Density-matrix bounds for the glyoxal radical anion (OCHCHO⁻) as the C1–C2 bond stretches, (7e, 6o)

The model geometry is planar C2h, with these bond lengths in Å: C1–O1, C2–O2 1.26; C1–C2 1.43; C1–H1, C2–H2 1.12. Angles: O1–C1–C2 127°, H1–C1–C2 112°. Dihedral: O1–C1–C2–O2 180°. From there C1–C2 is set to r = 1.2, 1.43, 1.7, 2.1, 2.4, 2.9 and 3.6 Å, the pieces moving rigidly. At each point H is the Coulomb Hamiltonian of 7 electrons in the 6 natural orbitals of a ²Au CASSCF/def2-SVP solution, with 12 inner orbitals (6 ag, 6 bu) kept full. The orbitals are instead those of ²Bu at 2.9 and 3.6 Å. This finite model is defined by its integrals in double precision, and its lower bounds say nothing about the continuum.

Orbitals at 1.43 Å (C2h labels; main atomic weights):
1 (ag): σ(C1–C2); C 2p 68%, C 2s 26%
2 (au): π(C–O, C–C); C 2p 58%, O 2p 42%
3 (bg): π(C–O); O 2p 77%, C 2p 23%
4 (au): π*(C–O); O 2p 56%, C 2p 41%
5 (bg): π*(C–O, C–C); C 2p 74%, O 2p 22%
6 (bu): σ*(C1–C2); C 2p 48%, C 2s 45%

E(r) is H's lowest doublet eigenvalue, in millihartree (mEh) from −226.399 hartree. The correlation energy will mean its depth below Φ, the high-spin determinant of these orbitals with most weight in that state. How do the lower bounds hold up along this path, and what do they prove about its shape?

Energy bounds are rounded outwards (lower ones down, upper ones up). The gaps and percentages that follow come from the printed numbers.

⟨H⟩ is linear in the one- and two-electron density matrices (the moments), so its minimum under conditions that every state obeys is a lower bound, here certified in interval arithmetic. The minimizing moments are called the optimum. With annihilators a, occupations n = a†a and their total N, ⟨B†B⟩ ≥ 0 for any linear combination B of monomials aa (D), a†a† (Q) or a†a (G). For aaa (T1) or a†aa (T2), the three-electron terms cancel in ⟨B†B + BB†⟩ ≥ 0. With S_z = S = 1/2, the sum rules are ⟨X(N↑ − 4)⟩ = ⟨X(N↓ − 3)⟩ = ⟨XS₊⟩ = 0 for X = 1 or a†a.

Full CI gives the trial state Ψ, which is numerically exact, so the gaps below are the lower bounds' own slack.
r | state | natural occupations | weight of Φ | correlation energy | E ≤
1.2 Å | ²Au | 1.99 1.99 1.96 1.00 0.04 0.01 | 0.96 | 50.6 | 7.429
1.43 Å | ²Au | 1.98 1.98 1.96 1.00 0.05 0.02 | 0.95 | 58.5 | −58.625
1.7 Å | ²Au | 1.98 1.96 1.96 1.00 0.06 0.04 | 0.94 | 69.2 | −28.016
2.1 Å | ²Au | 1.97 1.96 1.90 0.98 0.10 0.08 | 0.90 | 88.5 | 46.705
2.4 Å | ²Au | 1.97 1.97 1.85 0.96 0.16 0.10 | 0.86 | 105 | 90.702
2.9 Å | ²Bu | 1.99 1.92 1.92 1.01 0.08 0.08 | 0.92 | 75.9 | 79.075
3.6 Å | ²Bu | 1.99 1.92 1.92 1.01 0.08 0.08 | 0.92 | 77.0 | 92.126

Lower bounds, with each gap as a share of the correlation energy:
r | DQ | DQG | DQG+T1 | DQG+T1+T2
1.2 Å | −54.1 (122%) | 5.42 (4.0%) | 7.191 (0.47%) | 7.411 (0.036%)
1.43 Å | −149.2 (155%) | −61.57 (5.0%) | −59.052 (0.73%) | −58.681 (0.096%)
1.7 Å | −197.1 (244%) | −32.55 (6.6%) | −29.021 (1.5%) | −28.187 (0.25%)
2.1 Å | −317 (411%) | 38.42 (9.4%) | 43.75 (3.3%) | 46.174 (0.60%)
2.4 Å | −414 (481%) | 76.29 (14%) | 85.29 (5.2%) | 89.618 (1.0%)
2.9 Å | −47.6 (167%) | 77.116 (2.6%) | 78.687 (0.51%) | 79.064 (0.014%)
3.6 Å | −120 (275%) | 90.402 (2.2%) | 91.751 (0.49%) | 92.115 (0.014%)
mean seconds | 0.1 | 0.2 | 0.4 | 2.0

Next is the DQG optimum, uncertified. An eigenvalue is the least value of a condition's mean square over B with coefficients of norm 1 (– if above −10⁻⁵). At 2.4 Å another doublet is so close that the optimum may resemble a mixture of states.
r | DQG gap | largest difference from Ψ's occupations | T1 eigenvalue | T2 eigenvalue | gap closed by T1
1.2 Å | 2.009 | 0.0018 | −0.0023 | −0.0033 | 88%
1.43 Å | 2.945 | 0.0033 | −0.0044 | −0.0060 | 86%
1.7 Å | 4.534 | 0.0073 | −0.0098 | −0.014 | 78%
2.1 Å | 8.285 | 0.029 | −0.015 | −0.022 | 64%
2.4 Å | 14.412 | 0.15 | −0.026 | −0.037 | 62%
2.9 Å | 1.959 | 0.0044 | −0.0044 | −0.0072 | 80%
3.6 Å | 1.724 | 0.0037 | −0.0043 | −0.0071 | 78%

At 1.43 Å, Ψ has the leading weights |222100⟩ 0.953, |221110⟩ 0.018, |211210⟩ 0.0080 (digits are occupations of that point's natural orbitals, in order). The DQG optimum violates T2, for example on orbitals 2 [π(C–O, C–C)], 3 [π(C–O)], 4 [π*(C–O)] and 5 [π*(C–O, C–C)]. Take B₁ = a†₅↑a₃↓a₂↓ and B₂ = a†₂↑a₄↓a₂↓ (braces are anticommutators).
rounded mean of | Ψ | DQG
{B₁†, B₁} = n₂↓n₃↓(1−n₅↑) + (1−n₂↓)(1−n₃↓)n₅↑ = n₅↑ + n₂↓n₃↓ − n₂↓n₅↑ − n₃↓n₅↑ | 0.9580 | 0.9581
{B₂†, B₂} = (1−n₂↑)n₂↓n₄↓ + n₂↑(1−n₂↓)(1−n₄↓) | 0.0042 | 0.0006
{B₁†, B₂} = [n₂↓ + (1−n₂↓)]a†₂↑a†₃↓a₅↑a₄↓ = a†₂↑a†₃↓a₅↑a₄↓ | 0.0531 | 0.0481
In the last column the cross term's size exceeds the Cauchy–Schwarz limit √(0.9581×0.0006) = 0.0240. For B = B₁ − 13B₂, ⟨B†B + BB†⟩ = 0.9581 + 169×0.0006 − 26×0.0481 = −0.1911, against 0.2872 in Ψ. Alone, this 2×2 block gives E ≥ −61.52, closing 1.7% of the gap.

That optimum also violates T1, for example on orbitals 2 [π(C–O, C–C)], 3 [π(C–O)] and 5 [π*(C–O, C–C)]. Take B₁ = a₃↓a₂↓a₂↑ and B₂ = a₅↓a₅↑a₃↓.
rounded mean of | Ψ | DQG
{B₁†, B₁} = n₂↑n₂↓n₃↓ + (1−n₂↑)(1−n₂↓)(1−n₃↓) = 1 − n₂↑ − n₂↓ − n₃↓ + n₂↑n₂↓ + n₂↑n₃↓ + n₂↓n₃↓ | 0.9648 | 0.9665
{B₂†, B₂} = n₃↓n₅↑n₅↓ + (1−n₃↓)(1−n₅↑)(1−n₅↓) | 0.0034 | 0.0019
{B₁†, B₂} = [n₃↓ + (1−n₃↓)]a†₂↑a†₂↓a₅↓a₅↑ = a†₂↑a†₂↓a₅↓a₅↑ | −0.0555 | −0.0605
In the last column the cross term's size exceeds the Cauchy–Schwarz limit √(0.9665×0.0019) = 0.0429. For B = B₁ + 12B₂, ⟨B†B + BB†⟩ = 0.9665 + 144×0.0019 − 24×0.0605 = −0.2119, against 0.1224 in Ψ. Alone, this 2×2 block gives E ≥ −61.53, closing 1.4% of the gap.

At 2.4 Å, where the DQG gap is largest in mEh, Ψ has the leading weights |222100⟩ 0.864, |221011⟩ 0.051, |220120⟩ 0.047. The DQG optimum violates T1, for example on orbitals 3 [σ(C1–C2)] and 5 [σ*(C1–C2)]. For B = a₅↓a₅↑a₃↓, {B†, B} = n₃↓n₅↑n₅↓ + (1−n₃↓)(1−n₅↑)(1−n₅↓) = 1 − n₃↓ − n₅↑ − n₅↓ + n₃↓n₅↑ + n₃↓n₅↓ + n₅↑n₅↓ has the mean 0.001 in Ψ, but −0.017 in that optimum. Alone, this inequality gives E ≥ 76.65, closing 2.5% of the gap.

That optimum also violates T2, for example on orbitals 3 [σ(C1–C2)], 4 [mixed π] and 5 [σ*(C1–C2)]. For B = a†₄↑a₅↓a₃↓, {B†, B} = n₃↓(1−n₄↑)n₅↓ + (1−n₃↓)n₄↑(1−n₅↓) = n₄↑ − n₃↓n₄↑ + n₃↓n₅↓ − n₄↑n₅↓ has the mean 0.003 in Ψ, but −0.012 in that optimum. Alone, this inequality gives E ≥ 76.45, closing 1.1% of the gap.

At 3.6 Å, Ψ has the leading weights |222100⟩ 0.917, |211111⟩ 0.035, |202120⟩ 0.0091. The DQG optimum violates T1, for example on orbitals 1 [σ(C1–C2)], 2 [π(C–O, C–C)], 3 [π(C–O)], 4 [σ*(C1–C2)] and 6 [π*(C–O, C–C)]. Take B₁ = a₆↓a₃↓a₁↓ and B₂ = a₄↓a₃↓a₂↓.
rounded mean of | Ψ | DQG
{B₁†, B₁} = n₁↓n₃↓n₆↓ + (1−n₁↓)(1−n₃↓)(1−n₆↓) = 1 − n₁↓ − n₃↓ − n₆↓ + n₁↓n₃↓ + n₁↓n₆↓ + n₃↓n₆↓ | 0.0177 | 0.0189
{B₂†, B₂} = n₂↓n₃↓n₄↓ + (1−n₂↓)(1−n₃↓)(1−n₄↓) | 0.0064 | 0.0016
{B₁†, B₂} = [n₃↓ + (1−n₃↓)]a†₁↓a†₆↓a₄↓a₂↓ = a†₁↓a†₆↓a₄↓a₂↓ | −0.0095 | −0.0106
In the last column the cross term's size exceeds the Cauchy–Schwarz limit √(0.0189×0.0016) = 0.0055. For B = B₁ + 2B₂, ⟨B†B + BB†⟩ = 0.0189 + 4×0.0016 − 4×0.0106 = −0.0171, against 0.0053 in Ψ. Alone, this 2×2 block, the better of two tried, gives E ≥ 90.423, closing 1.2% of the gap.

One point's lower bound and another's upper bound enclose E(3.6 Å) − E(1.43 Å), which the trial energies put at 150.751.
conditions | at least | at most | width over that
DQG | 90.402 − (−58.625) = 149.027 | 92.126 − (−61.57) = 153.696 | 3.1%
DQG+T1 | 91.751 − (−58.625) = 150.376 | 92.126 − (−59.052) = 151.178 | 0.53%
DQG+T1+T2 | 92.115 − (−58.625) = 150.74 | 92.126 − (−58.681) = 150.807 | 0.044%
DQG proves that 1.43 Å is the lowest of these points in this orbital space, whereas DQ cannot rule out 1.7 Å, 2.1 Å, 2.4 Å or 3.6 Å.